Lower bounds from smaller clusters, for α μ⁺ π⁻ π⁻

Four point charges move in continuous three-dimensional space, with H = Σ pᵢ²/2mᵢ + Σᵢ<ⱼ qᵢqⱼ/rᵢⱼ and ħ = 1. Particles 1 to 4 are α, π⁻, π⁻, μ⁺, with charges +2, −1, −1, +1 and masses 35.28, 1.321, 1.321, 1 in muon masses, so that energies are in muonic hartree. Only Coulomb forces act, and nothing decays. E is the bottom of the spectrum, at zero total momentum, with identical particles symmetric in space. Labels such as 12 name groups of particles. Bound E by splitting H.

Bounds are rounded outwards (lower ones down, upper ones up), with each ν in the sums over pairs rounded down. Gaps, and percentages of them, come from the printed numbers.

If H is split into pieces, E is at least the sum of their ground energies. An attraction −g/r with kinetic energy νk²/2, where the momentum k is conjugate to the separation, has the ground energy −g²/(2ν). An isolated pair has ν = 1/mᵢ + 1/mⱼ:
attracting pairs | g | ν | energy alone
12, 13 | 2 | 1/35.28 + 1/1.321 | −2.547
24, 34 | 1 | 1/1.321 + 1 | −0.2846

Drop the repulsions (14, 23) and divide each particle's kinetic energy equally among its attractions. Rounded down, the pairs get ν₁₂ = ν₁₃ = 0.3926; ν₂₄ = ν₃₄ = 0.8785, so E ≥ −½[2 × 4/0.3926 + 2 × 1/0.8785] ≥ −11.327. Better, particle 1 gives 0.5 to 12 and 0.5 to 13; 2 gives all to 12; 3 gives all to 13; 4 gives 0.5 to 24 and 0.5 to 34. Then ν₁₂ = ν₁₃ = 0.7711; ν₂₄ = ν₃₄ = 0.5, and E ≥ −½[2 × 4/0.7711 + 2 × 1/0.5] ≥ −7.188.

At zero total momentum p₁ can be eliminated, and any combination Σcₙpₙ with cⱼ − cᵢ = 1 (and c₁ = 0) is conjugate to the separation of i and j. A semidefinite program picks
k₁₂ = p₂ + 0.026p₃ + 0.168p₄, ν₁₂ = 0.752
k₁₃ = 0.026p₂ + p₃ + 0.168p₄, ν₁₃ = 0.752
k₂₄ = −0.199p₂ + 0.034p₃ + 0.801p₄, ν₂₄ = 0.768
k₃₄ = 0.034p₂ − 0.199p₃ + 0.801p₄, ν₃₄ = 0.768
To three decimals, Σνk² is 0.784p₂² + 0.784p₃² + 1.028p₄² + 0.057p₂·p₃ + 0.056p₂·p₄ + 0.056p₃·p₄, and twice the kinetic energy is 0.785p₂² + 0.785p₃² + 1.028p₄² + 0.057p₂·p₃ + 0.057p₂·p₄ + 0.057p₃·p₄. Unrounded, the latter minus the former is positive semidefinite. So E ≥ −½[2 × 4/0.752 + 2 × 1/0.768] ≥ −6.622.

A triple can also keep part of a repulsion. Each takes a positive part of the kinetic form, which fixes its three ν (rounded here, with their shares of the isolated values; the rest of each is spent in triples that lack that pair). Its energy is at least inf (hφ)/φ for its Hamiltonian h and any φ > 0 (Barta). Here log φ is a polynomial of 255 terms in compactified distances, and Bernstein expansions verify the infimum. With optimized shares:
123: potential −1.58/r₁₂ − 1.58/r₁₃ + 1/r₂₃, with ν₁₂ = 0.5912 (75%), ν₁₃ = 0.5912 (75%), ν₂₃ = 1.0879 (72%). Its pair 12 alone would have −2.111, and the triple is above −2.8053.
124 (and likewise 134): potential −0.42/r₁₂ − 1/r₂₄ + 1/r₁₄, with ν₁₂ = 0.1937 (25%), ν₂₄ = 1.1078 (63%), ν₁₄ = 0.3893 (38%). Its pair 12 alone would have −0.4553, and the triple is above −0.4590.
No attraction goes to 234. So E ≥ −2.8053 − 2 × 0.4590 ≥ −3.724.

From above, the separately calculated fragments 123 + 4 give E ≤ −3.690, which 200 correlated Gaussians don't improve. Relative to that energy:
pieces | E ≥ | gap | seconds
pairs, equal shares | −11.327 | 207% | –
pairs, tuned shares | −7.188 | 95% | –
pairs, mixed momenta | −6.622 | 79% | 0.04
triples | −3.724 | 0.92% | 50
Thus −3.724 ≤ E ≤ −3.690, from the row for triples. Triples close 99% of the gap that pairs leave.

The rest is uncertified. The triples' own trial energies add up to −3.709, so up to about 44% of their gap comes from bounding them, and the rest from the splitting. With the repulsions dropped, the best triples would give about −6.50. The last column is the loss, relative to |E|, of the best splitting without that triple and its copies.
triple | loss without it
123 | 38%
124 (×2) | 36%